Spin-3/2 Ising model on the hcp lattice, with J₁, J₁′, J₂, h and D

The infinite hcp lattice consists of the integer points (x, y, z) with x − y ≡ 0 mod 3 for even z and x − y ≡ 1 mod 3 for odd z, with metric R² = x² + xy + y² + 2z². Each site has a doubled spin S = ±1 or ±3, and H = Σ J SᵢSⱼ + Σ D Sᵢ² − Σ h Sᵢ, counting each pair once, with couplings labelled by symmetry class.

class | R² | example | pairs per site
1 | 3 | (0,0,0) to (1,1,0), Δz = 0 | 3
1′ | 3 | (0,0,0) to (1,0,1), Δz = ±1 | 3
2 | 6 | (0,0,0) to (0,2,1) | 3

Bound the ground-state energy per site, E₀, for (J₁, J₁′, J₂, h, D) = (6, 5, −2, 29, 19), (5, 3, −1, 37, 10), (6, −2, −1, 2, 13), (8, 8, 1, 100, 6), (20, 19, 4, 646, 45), (8, 8, 1, 76, 14) and (5, 1, 3, 110, 4).

With spatial averages M = ⟨S⟩, Q = ⟨S²⟩ and C = ⟨SᵢSⱼ⟩, the energy per site is E = 3J₁C₁ + 3J₁′C₁′ + 3J₂C₂ − hM + DQ. An inequality that holds in every state of a small cluster can be averaged over all the cluster's symmetry images. That makes it a linear constraint on these moments in any configuration, periodic or not. Below, a, b, c, … are the values on a cluster's sites, in order, and brackets give the classes of their pairs. Each step adds a constraint that the last optimum violates, and minimizes E again. The steps were picked from a wider search, with the final certificate known.

For (6, 5, −2, 29, 19), E = −29M + 19Q + 18C₁ + 15C₁′ − 6C₂. Term by term, E ≥ −419 at the moments (M, Q, C₁, C₁′, C₂) = (3, 1, −9, −9, 9).
On the site a (0,0,0), ⟨(a−2)²⟩ = 4 − 4M + Q ≥ 1, as the sum is odd, so L₁ = 3 − 4M + Q ≥ 0. It was −8 at the last optimum; now linear programming gives E ≥ −361 at (1, 1, −9, −9, 9).
On (0,0,0), (1,1,0) [in class 1], (a+b−1)² ≥ 1 gives L₂ = −2M + Q + C₁ ≥ 0. It was −10; now E ≥ −209 at (−3, 1, −7, −9, 9).
On (0,0,0), (0,2,1) [in class 2], (a−b+1)² ≥ 1 gives L₃ = Q − C₂ ≥ 0. It was −8; now E ≥ −180 at (0, 9, −9, −9, 9).
On the equilateral triangle a (0,0,0), b (1,1,0), c (1,0,1) [ab in class 1; ac, bc in 1′], (a+b+c)² ≥ 1 gives L₄ = −1 + 3Q + 2C₁ + 4C₁′ ≥ 0. It was −28; now E ≥ −99 at (3, 9, −3, −5, 9).
On (0,0,0), (1,0,1) [in class 1′], (a+b−1)² ≥ 1 gives L₅ = −2M + Q + C₁′ ≥ 0. It was −2; now E ≥ −281/3 at (7/3, 9, −13/3, −13/3, 9).
On (0,0,0), (1,1,0), (−1,2,0) [all pairs in class 1], (a+b+c−2)² ≥ 1 gives L₆ = 1 − 4M + Q + 2C₁ ≥ 0. It was −8; now E ≥ −139/3 at (5/3, 9, −5/3, −17/3, 9).
On the sites of L₄, (a+b+c−2)² ≥ 1 gives L₇ = 3 − 12M + 3Q + 2C₁ + 4C₁′ ≥ 0. It was −16; now E ≥ −107/3 at (1/3, 9, −13/3, −13/3, 9).
On the regular tetrahedron a (2,−1,0), b (0,0,0), c (1,1,0), d (1,0,1) [ab, ac, bc in 1; ad, bd, cd in 1′], ⟨(a+b+c+d−1)²⟩ = 1 − 8M + 4Q + 6C₁ + 6C₁′ ≥ 1, so L₈ = −4M + 2Q + 3C₁ + 3C₁′ ≥ 0. It was −28/3; now E ≥ −3/2 at (1/2, 1, 0, 0, 1).
The certificate is E + 3/2 = 6L₃ + (57/32)L₆ + (9/32)L₇ + (37/8)L₈ + (9/8)(−1 + Q), in which no term is negative. From above, a search of periodic cells suggests S = −1 at (0,0,0), (0,2,1); otherwise S = +1, with periods (0,0,2), (2,2,0), (−2,4,0) (8-site cell). Per cell SᵢSⱼ sums to 0 over 24, 0 over 24 and 24 over 24 pairs, which matches the optimum, so E₀ = −3/2.
Relative to the ordering energy (a uniformly random configuration’s energy minus this one’s), 95 + 3/2 = 193/2, the gap went 433%, 373%, 215%, 185%, 101%, 96%, 46%, 35%, 0, and dropping one constraint reopens it to 50% (L₃), 5.4% (L₆) or 35% (L₈). Dropping just L₇ costs nothing. For general couplings the multipliers are −3J₂ on L₃, (30J₁ − 42J₁′ + 3h)/32 on L₆, (6J₁′ + 3h − 18J₁)/32 on L₇, (6J₁ + 6J₁′ − h)/8 on L₈ and (24J₂ + 8D − 6J₁ − 6J₁′ − h)/8 on (−1 + Q). Varying J₂ alone, the proof holds for −19/8 ≤ J₂ ≤ 0. Above 0 the structure is beaten by S = −1 where y + 2z ≡ 0 mod 4; otherwise S = +1 (8-site cell), with moments (1/2, 1, 0, 0, 2/3).

For (5, 3, −1, 37, 10), E = −37M + 10Q + 15C₁ + 9C₁′ − 3C₂. With L₁ to L₈, E ≥ −81/2 at (3/2, 9, −2, −2, 9).
On the sites of L₈, ⟨(a+b+c+d−3)²⟩ = 9 − 24M + 4Q + 6C₁ + 6C₁′ ≥ 1, so L₉ = 4 − 12M + 2Q + 3C₁ + 3C₁′ ≥ 0. It was −8; now E ≥ −55/2 at (1/2, 9, −4, −4/3, 9).
On the square a (0,0,0), b (1,1,0), c (−1,1,1), d (0,2,1) [ab, cd in 1; ac, bd in 1′; ad, bc in 2], ⟨(c+d−a−b+1)²⟩ = 1 + 4Q + 4C₁ − 4C₁′ − 4C₂ ≥ 1, so L₁₀ = Q + C₁ − C₁′ − C₂ ≥ 0. It was −8/3; now E ≥ −39/2 at (1/2, 9, −4, −4/3, 19/3).
On the regular tetrahedron a (2,−1,0), b (0,0,0), c (1,1,0), d (1,0,1), add these lines, whose means follow the arrows:
  −3(a + b + c + d) → −12M
  ab + ac + bc → 3C₁
  ad + bd + cd → 3C₁′
Over 4⁴ states the least sum is −18, so L₁₁ = 6 − 4M + C₁ + C₁′ ≥ 0. It was −4/3; now E ≥ −35/2 at (1/2, 7, −3, −1, 5).
The certificate is E + 35/2 = (11/8)L₈ + (17/8)L₉ + 3L₁₀ + (3/2)L₁₁. Take S = −3 at (0,0,0), (0,2,1); S = −1 at (0,3,0), (2,1,1); otherwise S = +3, with periods (0,0,2), (2,2,0), (−2,4,0) (8-site cell). Per cell SᵢSⱼ sums to −48 over 24, −48 over 24 and 168 over 24 pairs, and the moments are (1/2, 7, −2, −2, 7), so E₀ = −35/2.
Relative to the ordering energy, 50 + 35/2 = 135/2, the gap went 34%, 15%, 3.0%, 0, and dropping one constraint reopens it to 14% (L₈), 13% (L₉), 8.9% (L₁₀) or 3.0% (L₁₁). The simpler choice of S = −3 where x + y ≡ 0 mod 2; otherwise S = +3 (4-site cell) has moments (0, 9, −3, −3, 9), so the certificate's nonzero term is L₉ = 4, and it lies (17/8)·4 = 17/2 above the lower bound.

For (6, −2, −1, 2, 13), E = −2M + 13Q + 18C₁ − 6C₁′ − 3C₂. With L₁ to L₁₁, E ≥ −98 at (−3, 1, −7, 3, −9).
On the sites of L₂, (a+b+1)² ≥ 1 gives L₁₂ = 2M + Q + C₁ ≥ 0. It was −12; now E ≥ −40 at (−1, 9, −7, 9, −7).
On the sites of L₆, (a+b+c)² ≥ 1 gives L₁₃ = −1 + 3Q + 6C₁ ≥ 0. It was −16; now E ≥ −68/3 at (1/3, 1, −1/3, 9, −25/3).
On the sites of L₅, (a−b+1)² ≥ 1 gives L₁₄ = Q − C₁′ ≥ 0. It was −8; now E ≥ −8/3 at (1/3, 9, −13/3, 9, −13/3).
On a (0,0,0), b (1,1,0), c (−1,2,0), d (1,0,1), e (0,2,1) [ab, ac, bc, de in 1; ad, bd, be, ce in 1′; ae, cd in 2], ⟨(a+b+c−d−e)²⟩ = 5Q + 8C₁ − 8C₁′ − 4C₂ ≥ 1, so L₁₅ = −1 + 5Q + 8C₁ − 8C₁′ − 4C₂ ≥ 0. It was −136/3; now E ≥ 16/3 at (1/3, 1, −1/3, 1, −5/3).
The certificate is E − 16/3 = (1/2)L₆ + (11/6)L₁₃ + (3/4)L₁₅ + (13/4)(−1 + Q). Take S = −1 where x ≡ 0 mod 3; otherwise S = +1 (6-site cell). Per cell SᵢSⱼ sums to −6 over 18, 2 over 18 and 2 over 18 pairs, and the moments are (1/3, 1, −1/3, 1/9, 1/9), so E₀ = 16/3.
Relative to the ordering energy, 65 − 16/3 = 179/3, the gap went 173%, 76%, 47%, 13%, 0, and dropping one constraint reopens it to 12% (L₁₃) or 13% (L₁₅). Dropping just L₆ costs nothing. The simpler choice of S = −1 where x + y + z ≡ 0 mod 2; otherwise S = +1 (4-site cell) has moments (0, 1, −1/3, 1/3, −1), so the certificate's nonzero terms are L₆ = 4/3 and L₁₅ = 8/3, and it lies (1/2)·(4/3) + (3/4)·(8/3) = 8/3 above the lower bound.

For (8, 8, 1, 100, 6), E = −100M + 6Q + 24C₁ + 24C₁′ + 3C₂. With L₁ to L₁₅, E ≥ −139 at (5/2, 7, 1, 3, −9).
On the sites of L₃, (a+b−1)² ≥ 1 gives L₁₆ = −2M + Q + C₂ ≥ 0. It was −7; now E ≥ −122 at (1/2, 7, −3, −1, −6).
On the regular octahedron a (0,0,0), b (1,1,0), c (−1,2,0), d (1,0,1), e (−1,1,1), f (0,2,1) [ab, ac, bc, de, df, ef in 1; ad, ae, bd, bf, ce, cf in 1′; af, be, cd in 2], ⟨(a+b+c+d+e+f−5)²⟩ = 25 − 60M + 6Q + 12C₁ + 12C₁′ + 6C₂ ≥ 1, so L₁₇ = 4 − 10M + Q + 2C₁ + 2C₁′ + C₂ ≥ 0. It was −8; now E ≥ −98 at (1/2, 7, −3, −1, 2).
On the sites of L₁₇, ⟨(a+b+c+d+e+f−3)²⟩ = 9 − 36M + 6Q + 12C₁ + 12C₁′ + 6C₂ ≥ 1, so L₁₈ = 4 − 18M + 3Q + 6C₁ + 6C₁′ + 3C₂ ≥ 0. It was −2; now E ≥ −293/3 at (2/3, 7, −8/3, −2/3, 7/3).
The certificate is E + 293/3 = (3/2)L₉ + (27/2)L₁₁ + (5/2)L₁₇ + (1/6)L₁₈. Take S = −1 where 4x − y ≡ 1 mod 12; S = +1 for 3; S = −3 for 0, 10; otherwise S = +3 (8-site cell). Per cell SᵢSⱼ sums to −36 over 24, −36 over 24 and 68 over 24 pairs, and the moments are (3/4, 7, −3/2, −3/2, 17/6), so −293/3 ≤ E₀ ≤ −193/2. The gap, (5/2)·(1/3) + (1/6)·2 = 7/6, comes from L₁₇ = 1/3 and L₁₈ = 2. The search did not close it.
Relative to the ordering energy, 30 + 193/2 = 253/2, the gap went 34%, 20%, 1.2%, 0.92%, and dropping one constraint widens it to 5.1% (L₉), 15% (L₁₁), 15% (L₁₇) or 1.2% (L₁₈). The simpler choice of S = −3 where x + y ≡ 0 mod 3; otherwise S = +3 (6-site cell) has moments (1, 9, −3, 1, 1), so the certificate's nonzero terms are L₉ = 4 and L₁₈ = 4, and it lies (3/2)·4 + (1/6)·4 = 20/3 above the lower bound.

For (20, 19, 4, 646, 45), E = −646M + 45Q + 60C₁ + 57C₁′ + 12C₂. With L₁ to L₁₈, E ≥ −2253/2 at (3, 9, 3/2, 9/2, 5).
On the sites of L₄, (a+b+c−6)² ≥ 1 gives L₁₉ = 35 − 36M + 3Q + 2C₁ + 4C₁′ ≥ 0. It was −25; now E ≥ −21384/25 at (66/25, 9, 3/5, 199/25, −93/25).
On the sites of L₆, (a+b+c−6)² ≥ 1 gives L₂₀ = 35 − 36M + 3Q + 6C₁ ≥ 0. It was −736/25; now E ≥ −2176/3 at (7/3, 9, 11/3, 11/3, −13/3).
On the sites of L₈, ⟨(a+b+c+d−7)²⟩ = 49 − 56M + 4Q + 6C₁ + 6C₁′ ≥ 1, so L₂₁ = 24 − 28M + 2Q + 3C₁ + 3C₁′ ≥ 0. It was −4/3; now E ≥ −712 at (5/2, 9, 14/3, 14/3, −4).
On the sites of L₁₇, ⟨(a+b+c+d+e+f−11)²⟩ = 121 − 132M + 6Q + 12C₁ + 12C₁′ + 6C₂ ≥ 1, so L₂₂ = 20 − 22M + Q + 2C₁ + 2C₁′ + C₂ ≥ 0. It was −34/3; now E ≥ −586 at (2, 5, 11/3, 11/3, 13/3).
The certificate is E + 586 = 5L₁ + (27/8)L₁₉ + (13/8)L₂₀ + (13/2)L₂₁ + 12L₂₂. Take S = +3 where y + 2z ≡ 0, 1 mod 4; otherwise S = +1 (8-site cell). Per cell SᵢSⱼ sums to 88 over 24, 88 over 24 and 104 over 24 pairs, which matches the optimum, so E₀ = −586.
Relative to the ordering energy, 225 + 586 = 811, the gap went 67%, 33%, 17%, 16%, 0, and dropping one constraint reopens it to 0.55% (L₁), 2.2% (L₁₉), 0.46% (L₂₀), 1.8% (L₂₁) or 16% (L₂₂). As C₂ = 13/3 + (3/2)L₁ − (7/8)L₁₉ − (7/24)L₂₀ + (1/2)L₂₁ + L₂₂, any configuration within ε of E₀ has 13/3 − (7/27)ε ≤ C₂ ≤ 13/3 + (3/10)ε.

For (8, 8, 1, 76, 14), E = −76M + 14Q + 24C₁ + 24C₁′ + 3C₂. With L₁ to L₂₂, E ≥ −28 at (1/2, 7, −3, −1, 8/3).
The certificate is E + 28 = (7/4)L₈ + (15/4)L₉ + (3/2)L₁₁ + L₁₈. Take S = −3 where y + 2z ≡ 0 mod 4; S = −1 for 3; otherwise S = +3 (8-site cell). Per cell SᵢSⱼ sums to −48 over 24, −48 over 24 and 64 over 24 pairs, and the moments are (1/2, 7, −2, −2, 8/3), so E₀ = −28.
Relative to the ordering energy, 70 + 28 = 98, dropping one constraint reopens the gap to 9.5% (L₈), 11% (L₉), 2.0% (L₁₁) or 2.0% (L₁₈). The simpler choice of S = −1 where 2x + 3z ≡ 0 mod 6; otherwise S = +1 (6-site cell) has moments (2/3, 1, 1/3, 1/3, 1/3), so the certificate's nonzero terms are L₈ = 4/3 and L₁₁ = 4, and it lies (7/4)·(4/3) + (3/2)·4 = 25/3 above the lower bound.

For (5, 1, 3, 110, 4), E = −110M + 4Q + 15C₁ + 3C₁′ + 9C₂. With L₁ to L₂₂, E ≥ −557/3 at (4/3, 9, −7/3, 17/3, −19/3).
On the sites of L₃, −3a − 3b + ab ≥ −9 in all 4² states, so L₂₃ = 9 − 6M + C₂ ≥ 0. It was −16/3; now E ≥ −437/3 at (4/3, 9, −7/3, 3, −1).
On the sites of L₁₇, ⟨(a+b+c+d+e+f−7)²⟩ = 49 − 84M + 6Q + 12C₁ + 12C₁′ + 6C₂ ≥ 1, so L₂₄ = 8 − 14M + Q + 2C₁ + 2C₁′ + C₂ ≥ 0. It was −4/3; now E ≥ −431/3 at (4/3, 9, −7/3, 11/3, −1).
On the sites of L₁₁, add:
  3d − 3(a + b + c) → −6M
  ab + ac + bc → 3C₁
  −(ad + bd + cd) → −3C₁′
Over 4⁴ states the least sum is −18, so L₂₅ = 6 − 2M + C₁ − C₁′ ≥ 0. It was −8/3; now E ≥ −129 at (3/2, 9, −1/2, 5/2, 0).
On the sites of L₁₇, ⟨(a+b+c+d+e+f−9)²⟩ = 81 − 108M + 6Q + 12C₁ + 12C₁′ + 6C₂ ≥ 1, so L₂₆ = 40 − 54M + 3Q + 6C₁ + 6C₁′ + 3C₂ ≥ 0. It was −2; now E ≥ −383/3 at (4/3, 9, −1, 7/3, −1).
On the regular octahedron a (0,0,0), b (1,1,0), c (−1,2,0), d (1,0,1), e (−1,1,1), f (0,2,1), add:
  −9(a + b + c + d + e + f) → −54M
  ab + ac + bc + de + df + ef → 6C₁
  ad + ae + bd + bf + ce + cf → 6C₁′
  af + be + cd → 3C₂
Over 4⁶ states the least sum is −63, so L₂₇ = 21 − 18M + 2C₁ + 2C₁′ + C₂ ≥ 0. It was −4/3; now E ≥ −127 at (4/3, 23/3, −2/3, 8/3, −1).
The certificate is E + 127 = (9/2)L₂₃ + (5/2)L₂₄ + 6L₂₅ + (1/2)L₂₆ + (1/2)L₂₇. Take S = −3 at (0,0,0), (1,0,1); otherwise S = +3, with periods (0,0,2), (2,2,0), (−2,4,0) (8-site cell). Per cell SᵢSⱼ sums to 0 over 24, 72 over 24 and 0 over 24 pairs, and the moments are (3/2, 9, 0, 3, 0), so −127 ≤ E₀ ≤ −120. The gap, (5/2)·2 + (1/2)·4 = 7, comes from L₂₄ = 2 and L₂₆ = 4. The search did not close it.
Relative to the ordering energy, 20 + 120 = 140, the gap went 47%, 18%, 17%, 6.4%, 5.5%, 5.0%, and dropping one constraint widens it to 22% (L₂₃), 6.2% (L₂₄), 14% (L₂₅), 5.7% (L₂₆) or 5.5% (L₂₇). The simpler choice of S = +3 where x + y + z ≡ 0 mod 2; otherwise S = −1 (4-site cell) has moments (1, 5, −1/3, 7/3, −3), so the certificate's nonzero terms are L₂₅ = 4/3, L₂₆ = 4 and L₂₇ = 4, and it lies 6·(4/3) + (1/2)·4 + (1/2)·4 = 12 above the lower bound.

The searches whose results were kept took 0.6 s.